Finite-size gap criteria for a qutrit chain with a matrix-product ground state

On an infinite chain with the states |0⟩, |1⟩, |2⟩, Ω has amplitudes ⋯A(s₁)A(s₂)⋯, where
A(0) = [[1,0], [1,−1]]
A(1) = [[0,0], [0,1]]
A(2) = [[0,1], [0,−1]]
In H = Σhᵢ, each h projects 2 adjacent sites on the kernel of their density matrix in Ω. Bound the bulk gap Δ.

All bounds are rounded outwards (lower ones down, upper ones up). The percentage width comes from the printed bounds, as does the percentage after “at least”, which is rounded down.

The entries of A(s₁)A(s₂) give the 2-site states that occur in Ω:
(1,1): |00⟩ + |20⟩
(1,2): |02⟩ − |20⟩ + |21⟩ − |22⟩
(2,1): |10⟩ − |20⟩
(2,2): |00⟩ − |01⟩ + 2|02⟩ − |10⟩ + |11⟩ − |12⟩ + |20⟩ − |21⟩ + |22⟩
They span 4 of 9 dimensions. Products of length 2 span all 2×2 matrices and 3 sites have exactly 4 zero-energy states. So on any longer stretch those differ only by their end indices, and Ω is the infinite chain's only one. The range of h is the orthogonal complement, spanned by these orthogonal vectors (squared norms in brackets):
φ₁ = |01⟩ + |11⟩ (2)
φ₂ = |21⟩ + |22⟩ (2)
φ₃ = |00⟩ − |02⟩ − |10⟩ − |12⟩ − |20⟩ (5)
φ₄ = 4|01⟩ + 2|02⟩ − 4|11⟩ − 2|12⟩ − |21⟩ + |22⟩ (42)
φ₅ = 14|00⟩ + 5|01⟩ + 6|02⟩ − 14|10⟩ − 5|11⟩ + 36|12⟩ − 14|20⟩ − 10|21⟩ + 10|22⟩ (2170)

H² is H plus anticommutators, and only those of overlapping terms can be negative. Projectors obey {h₁,h₂} ≥ −c(h₁ + h₂), where c² is the largest eigenvalue x < 1 of h₁h₂. Its distinct blocks with such an x above 0:
On the 27 states connected to |000⟩ h₁ and h₂ have ranks 15 and 15; (961x − 24)(x − 1)⁷(2770563x⁵ − 7370870x⁴ + 7258823x³ − 3174244x² + 551516x − 15552) = 0; x = 0.876
So c ≤ 0.936: H² ≥ (1 − 2c)H has coefficient −0.872 and fails.

Finite-size criteria. Let εₘ be the least nonzero level of m consecutive terms. Here ε₅ ≥ 0.0563, so for weights wⱼ the translates of (Σwⱼhⱼ)² sum to at least ε₅(Σwⱼ)²H/5, by Cauchy–Schwarz. That sum counts the products of terms n apart with weight qₙ = Σwⱼwⱼ₊ₙ. Compared with q₁H², it lacks only products of commuting terms, which are ≥ 0, and h² = h bounds its excess.
Knabe's flat weights: w = (1, 1, 1, 1, 1), q = (5, 4, 3, 2, 1), so 4H² + H ≥ (5²/5)·0.0563H, which is empty unless ε₅ > 1/5.
Gosset and Mozgunov's j(m + 1 − j): w = (5, 8, 9, 8, 5), q = (259, 224, 154, 80, 25), so 224H² + 35H ≥ (35²/5)·0.0563H, which is empty unless ε₅ > 1/7.

The transfer map E(X) = ΣA(s)XA(s)ᵀ is [[1,0,0,1], [1,−1,0,−1], [1,0,−1,−1], [1,−1,−1,3]] on X₁₁,X₁₂,X₂₁,X₂₂. From (x + 1)(x − 1)(x² − 2x − 6) = 0 its top eigenvalue is λ = 1 + √7, with left eigenvector L = [[1,−1], [−1,4.646]] and right R = [[1,−0.3542], [−0.3542,2.646]]. The next in modulus is −1.65, so the correlation length is 1.26.

Upper bound. Superpose, with phases zˣ = e^(ikx), the states in which site x has B in place of A, where B(0) = 4e₁₂ − 2e₂₁ + 3e₂₂, B(1) = 0, B(2) = 2e₁₂ − e₂₂ in matrix units eᵢⱼ. A term of H feels only the copies with B under it, and each φ contributes (from unrounded λ, L and R, here and below):
φ | N = ⟨φ|BA + zAB⟩ | tr(N†LNR)/‖φ‖²
φ₁ | 4e₁₂ + 3e₂₂ | 44.7288
φ₂ | −ze₁₂ + ze₂₂ | 10.1144
φ₃ | (2+2z)e₁₁ + (2−z)e₁₂ + (2+2z)e₂₁ + (1−z)e₂₂ | 10.2207 + 1.97490 cos k
φ₄ | (4+3z)e₁₂ + (4+9z)e₂₂ | 24.5449 + 16.5356 cos k
φ₅ | (28+28z)e₁₁ + (−72+16z)e₁₂ + (28+28z)e₂₁ + (−51+6z)e₂₂ | 16.5154 + 0.901709 cos k
The sum 106.12 + 19.412 cos k, over λ²tr(LR) = 186.08, is the energy per site: 0.4660 at k = π. Less their component −0.298 along Ω, copies 0,1,2,3 sites apart overlap by 2.96, −1.53, 0.710, −0.310, and the Fourier sum of all overlaps is the squared norm per site, 8.567. So Δ ≤ 0.0544. The single mode Σₓe^(ikx)(Oₓ − ⟨O⟩)Ω with O = |0⟩⟨0| and k = π gives 0.185. Optimizing B on 1, 2, 3, 4, 5 sites (8, 24, 72, 216, 648 parameters, 2 s) gives Δ ≤ 0.0498, 0.0438, 0.0432, 0.0431, 0.0430 at k = π.

The lower bounds from each length follow, but no length makes a finite-size criterion positive. A semidefinite program also finds a γ for which H² − γH splits into positive m-term pieces and positive distant products, so Δ ≥ γ.
m | largest matrix | εₘ ≥ | unknowns in the program | γ | seconds
2 | 27 | 0.0641 | 15 | fails (≈ −0.19) | 0.01
3 | 81 | 0.0627 | 276 | 0.0325 | 0.1
4 | 243 | 0.0588 | 3003 | 0.0416 | 9
5 | 729 | 0.0563 | – | not run | 0.5

So 0.0416 ≤ Δ ≤ 0.0430, a width of 3.3% of the upper bound. The level ε₅ exceeds Δ by at least 30%.

Multiplying A(0) by t and rebuilding h gives these brackets, from γ on 3 terms and B on 4 sites:
t | correlation length | Δ
1/3 | 0.457 | 0.379 to 0.380
1/2 | 0.634 | 0.211 to 0.214
1 | 1.26 | 0.0325 to 0.0431
2 | 3.01 | 0 to 0.00325
3 | 5.62 | 0 to 0.000380